Closed-walk bounds for the Γ-matrix Kitaev model on the line graph of the prismatic pentagonal lattice, K = (1, 1, 1, 1, 1)

Eight-level systems, each with seven anticommuting Hermitian matrices Γ that square to 1, sit on the infinite line graph of the prismatic pentagonal lattice (a site on each of its bonds, with two sites joined if those bonds meet). Its 2D cell has five sites (A, B1, B2, C1, C2), and C1(−1,1) is C1 shifted by (−1,1) cells. Each cell's twelve bonds form five symmetry classes:
class 1, K₁ = 1: B1–C1(−1,1), B1–C2(0,1), B2–C1, B2–C2 (making chains)
class 2, K₂ = 1: C1–C2, C1–C2(1,0) (making chains)
class 3, K₃ = 1: A–B1, A–B1(−1,0), A–B2, A–B2(−1,0) (making one-dimensional strands)
class 4, K₄ = 1: B1–B2 (making dimers)
class 5, K₅ = 1: A–A(1,0) (making chains)
A site uses a different Γ for each of its bonds in H = Σ K ΓᵢΓⱼ. Bound the ground-state energy per site, e, without assuming a flux sector.

Bounds are rounded outwards (lower ones down, upper ones up), and any percentage after “over” down. Gaps come from the printed bounds.

Kitaev's mapping turns H into free Majorana fermions with conserved bond signs uᵢⱼ = −uⱼᵢ = ±1. For the best signs, e = −⟨|ε|⟩/2, averaged over the eigenvalues ε of Mᵢⱼ = iKuᵢⱼ. Row sums show |ε| ≤ 6. The moments μₙ = ⟨εⁿ⟩ count closed walks, and odd loops cancel against their reverses. Let w₁, w₂, w₃, w₄, w₅, w₆ be the mean product of iu around these loops, from −1 (π flux) to 1:
w₁: A–B1–B2–A(1,0), two squares a cell
w₂: A–B1–A(1,0)–B2, one square a cell
w₃: A–A(1,0)–B2–C2–C1(−1,0)–B2(−1,0), four hexagons a cell
w₄: A–B2–C1–C2–C1(−1,0)–B2(−1,0), four hexagons a cell
w₅: A–B1–B2–C2–C1(−1,0)–B2(−1,0), four hexagons a cell
w₆: A–B2–C2–B1(0,−1)–C1(−1,0)–B2(−1,0), two hexagons a cell
With ΣK² = 6 at A, 5 at B1 and 4 at C1,
  μ₂ = 24/5
  μ₄ = 212/5 + (16/5)w₁ + (8/5)w₂
  μ₆ = 450 + (384/5)w₁ + (192/5)w₂ + (48/5)w₃ + (48/5)w₄ + (48/5)w₅ + (24/5)w₆
  μ₈ = 26204/5 + (7104/5)w₁ + (3552/5)w₂ + (1472/5)w₃ + (1344/5)w₄ + (1408/5)w₅ + (704/5)w₆ + (1808/5)v
where −1 ≤ v ≤ 1 averages the 104 further loops a cell that 8 steps can trace.

Cauchy–Schwarz gives e ≥ −√μ₂/2 ≥ −1.0955. An even polynomial that touches t = |ε| from above at 3/2 and 7/2 uses more:
  53361 + 36892t² − 2192t⁴ + 64t⁶ − 84000t = (2t − 3)²(2t − 7)²(121 + 40t + 4t²) ≥ 0.
Averaging gives 84000⟨|ε|⟩ ≤ 831509/5 − (10496/5)w₁ − (5248/5)w₂ + (3072/5)w₃ + (3072/5)w₄ + (3072/5)w₅ + (1536/5)w₆, which is at most 171601, at w₁ = −1, w₂ = −1, w₃ = 1, w₄ = 1, w₅ = 1 and w₆ = 1. So e ≥ −171601/168000 > −1.0215.

For a trial sector, take u = 1 along each bond as listed, but −1 on B2–C1, C1–C2, A–B1(−1,0), A(0,1)–B2(−1,1) and A(0,1)–A(1,1), repeated by (2,0) and (1,−1). Then w₁ = −1, w₂ = −1, w₃ = −1, w₄ = 1, w₅ = 1 and w₆ = 1, and this sector has μ₄ = 188/5 and μ₆ = 1746/5. Hölder's inequality gives e ≤ −√(μ₂³/μ₄)/2 ≤ −0.8575, and polynomials under |ε| of degree 8 and 60 give −0.9503 and −0.9932. An uncertified band sum is −0.9933.

Any even polynomial above |ε| on [0, 6] bounds e from below once every loop is given its worst flux. A linear program picks one of each degree, and Sturm's theorem checks it. The last two columns describe the uncertified optimum, and like the gap they use the loop relations.
degree | loop types | e ≥ | with loop relations | relative gap to −0.9932 | touches at t | w₁, w₂, w₃, w₄
2 | 0 | −1.0955 | −1.0955 | 10% | 2.2 | –
4 | 2 | −1.0698 | −1.0698 | 7.7% | 2.1, 6.0 | −1, −1
6 | 6 | −1.0199 | −1.0094 | 1.6% | 1.4, 3.1 | −1, −1, 1, 1
8 | 37 | −1.0199 | −1.0074 | 1.4% | 1.3, 3.1, 6.0 | −1, −1, −1, 1
10 | 169 | −1.0199 | −0.9983 | 0.51% | 1.1, 2.5, 3.4 | −0.89, −1, −0.77, 1
Loops of types 1 and 3 merge into one of type 5, whose sign is their product. That relation requires −w₁ + w₃ + w₅ ≤ 1. Without the relations, the optimum at degree 6 has w₁ = −1, w₃ = 1 and w₅ = 1, which makes the left side 3.

The best lower bound is the table's entry for degree 10 with loop relations, from a separate polynomial that isn't printed. So −0.9983 ≤ e ≤ −0.9932. At degree 10 with the loop relations, w₁ ≥ 0.09 would force e ≥ −0.9930, so over 45% of those squares have π flux; and w₂ ≥ −0.37 would force e ≥ −0.9930, so over 68% of those squares have π flux. The 0.0051 between the bounds is too wide for this energy argument to fix the sign of w₁ or w₃. Only w₁, w₂ and w₃ were tested in this way.